The order of the low levels of He₄⁶⁺ (line with spacings R, 2R and R, R = 1.25 bohr)

Two electrons move in the continuum around fixed nuclei: He(1), He(2), He(3) and He(4) lie on a line in that order, with spacings R, 2R and R, where R = 1.25. In atomic units Ĥ = h₁ + h₂ + 1/r₁₂, with h = −∇²/2 − 2/r_He(1) − 2/r_He(2) − 2/r_He(3) − 2/r_He(4). Energies omit the nuclear repulsion, 2·4/1.25 + 4/2.5 + 2·4/3.75 + 4/5 ≈ 10.933. The point group is D∞h, of whose rotations about the z axis only multiples of 45° are used to sort the states. Levels are numbered 1¹Σg⁺, 2¹Σg⁺, … in each sector. How much of their order can be proved?

Bounds are rounded outwards (lower ones down, upper ones up). Gaps come from the printed numbers.

The states of h below −2.02 are counted by the eigenvalues above 1 of its Birman–Schwinger kernel. Expanding that in 1540 Sturmians, with a bound on the rest, shows that eigenvalue number 14 is at most 0.974, so there are only 13: 4×σg + 3×σu + 2×πu + πg. Gaussian orbitals |i⟩ approximate those, and πu + πg + σg more allow for correlation. Bounds on their residuals prove h ≥ Σ eᵢ|i⟩⟨i| − 2.02(1 − P), where P projects on all 18. These are the main ones used below, with their radius about the centre of charge, their mean inverse distance from each kind of centre (which shows where they sit) and their e:

orbital | √⟨r²⟩ | ⟨1/r_He(1)⟩ | ⟨1/r_He(2)⟩ | e
1σg | 1.84 | 0.74 | 1.05 | −5.152
1σu | 1.91 | 0.78 | 1.04 | −5.103
2σg | 2.18 | 0.92 | 0.74 | −3.999
2σu | 2.27 | 0.95 | 0.84 | −3.836
1πu | 2.0 | 0.43 | 0.57 | −2.844
3σg | 2.0 | 0.45 | 0.73 | −2.672

Without repulsion a configuration has its bare energy, the sum of its e. A state with an electron outside P is only known to lie above −5.152 − 2.02 = −7.172, a ceiling on every bound from these orbitals. Bazley's projection restores part of the repulsion: by Cauchy–Schwarz, 1/r₁₂ is at least the operator that is (Q r₁₂ Q)⁻¹ on a set Q of configurations and 0 elsewhere, so that replacement lowers every level. Here Q holds all 324 products, and the true Ĥ in the same space gives upper bounds (9.1 s). Each gap is relative to the level's distance below the one-electron ion at −5.151.

level | leading configuration (uncertified) | its bare energy | lower | upper | gap
1¹Σg⁺ | (1σg)² 55% | −5.152 − 5.152 = −10.304 | −9.953 | −9.948 | 0.10%
1³Σu⁺ | 1σg 1σu over 99% | −5.152 − 5.103 = −10.255 | −9.950 | −9.946 | 0.083%
1¹Σu⁺ | 1σg 1σu 94% | −5.152 − 5.103 = −10.255 | −9.278 | −9.160 | 2.9%
2¹Σg⁺ | (1σu)² 52% | −5.103 − 5.103 = −10.206 | −9.271 | −9.153 | 2.9%
1³Σg⁺ | 1σg 2σg 72% | −5.152 − 3.999 = −9.151 | −8.794 | −8.786 | 0.22%
2¹Σu⁺ | 1σu 2σg 56% | −5.103 − 3.999 = −9.102 | −8.762 | −8.750 | 0.33%
2³Σu⁺ | 1σu 2σg 64% | −5.103 − 3.999 = −9.102 | −8.743 | −8.733 | 0.28%
3¹Σg⁺ | 1σg 2σg 60% | −5.152 − 3.999 = −9.151 | −8.742 | −8.726 | 0.45%
3³Σu⁺ | 1σg 2σu 64% | −5.152 − 3.836 = −8.988 | −8.397 | −8.337 | 1.9%
2³Σg⁺ | 1σu 2σu 72% | −5.103 − 3.836 = −8.939 | −8.373 | −8.314 | 1.9%
3¹Σu⁺ | 1σg 2σu 51% | −5.152 − 3.836 = −8.988 | −8.055 | −7.817 | 8.9%
4¹Σg⁺ | 1σu 2σu 51% | −5.103 − 3.836 = −8.939 | −8.047 | −7.824 | 8.3%
1³Πu | 1σg 1πu 79% | −5.152 − 2.844 = −7.996 | −7.614 | −7.605 | 0.37%
1¹Πu | 1σg 1πu 74% | −5.152 − 2.844 = −7.996 | −7.597 | −7.586 | 0.45%
5¹Σg⁺ | (2σg)² 64% | −3.999 − 3.999 = −7.998 | −7.595 | −7.567 | 1.2%
1¹Πg | 1σu 1πu 67% | −5.103 − 2.844 = −7.947 | −7.587 | −7.579 | 0.33%
1³Πg | 1σu 1πu 71% | −5.103 − 2.844 = −7.947 | −7.580 | −7.572 | 0.33%
4³Σu⁺ | 2σg 2σu 98% | −3.999 − 3.836 = −7.835 | −7.549 | −7.534 | 0.63%
3³Σg⁺ | 1σg 3σg 93% | −5.152 − 2.672 = −7.824 | −7.387 | −7.353 | 1.5%

The same calculation puts every other level at −7.350 or above, so exactly 8·1 + 2·2 + 7·3 + 2·6 = 45 states lie lower, counting each level's spin and spatial degeneracy. The proved order is {1¹Σg⁺, 1³Σu⁺} < {1¹Σu⁺, 2¹Σg⁺} < 1³Σg⁺ < 2¹Σu⁺ < {2³Σu⁺, 3¹Σg⁺} < {3³Σu⁺, 2³Σg⁺} < {3¹Σu⁺, 4¹Σg⁺} < 1³Πu < {1¹Πu, 5¹Σg⁺, 1¹Πg, 1³Πg} < 4³Σu⁺ < 3³Σg⁺, with chains of overlapping enclosures in braces. Within braces, 1¹Πu lies below 1³Πg. Repulsion puts 2³Σg⁺ below 3¹Σu⁺, although 1σu 2σu starts 0.049 above 1σg 2σu.

Separate Temple–Lehmann bounds with correlated Gaussians narrow 1¹Σg⁺ to [−9.9487632, −9.9487300], 1³Σu⁺ to [−9.9463264, −9.9463107], 1¹Σu⁺ to [−9.181974, −9.181774], 2³Σu⁺ to [−8.73449, −8.73437] and 3³Σu⁺ to [−8.34820, −8.34798]. That sharpens the order to 1¹Σg⁺ < 1³Σu⁺ < {2¹Σg⁺, 1¹Σu⁺} < 1³Σg⁺ < 2¹Σu⁺ < {3¹Σg⁺, 2³Σu⁺} < {2³Σg⁺, 3³Σu⁺} < {3¹Σu⁺, 4¹Σg⁺} < 1³Πu < {1¹Πu, 5¹Σg⁺, 1¹Πg, 1³Πg} < 4³Σu⁺ < 3³Σg⁺. Within braces, 1¹Πu lies below 1³Πg.

Where one configuration makes up at least half of both a triplet and a singlet of the same symmetry, the best of these enclosures test Hund's rule. The means are those of the pure configuration in each spin:

configuration | levels | ⟨r₁₂⟩ | ⟨1/r₁₂⟩ | singlet − triplet | lower level
1σg 1σu | 1³Σu⁺, 1¹Σu⁺ | 3.44, 1.12 | 0.312, 1.19 | [0.7643367, 0.7645524] | triplet
1σg 2σg | 1³Σg⁺, 3¹Σg⁺ | 2.61, 2.34 | 0.494, 0.794 | [0.044, 0.068] | triplet
1σu 2σg | 2³Σu⁺, 2¹Σu⁺ | 2.69, 2.32 | 0.512, 0.782 | [−0.02763, −0.01551] | singlet
1σg 2σu | 3³Σu⁺, 3¹Σu⁺ | 2.63, 2.40 | 0.518, 0.814 | [0.29298, 0.53120] | triplet
1σu 2σu | 2³Σg⁺, 4¹Σg⁺ | 2.68, 2.41 | 0.504, 0.842 | [0.267, 0.549] | triplet
1σg 1πu | 1³Πu, 1¹Πu | 2.58, 2.44 | 0.478, 0.555 | [0.008, 0.028] | triplet
1σu 1πu | 1³Πg, 1¹Πg | 2.58, 2.54 | 0.479, 0.539 | [−0.015, 0.001] | undecided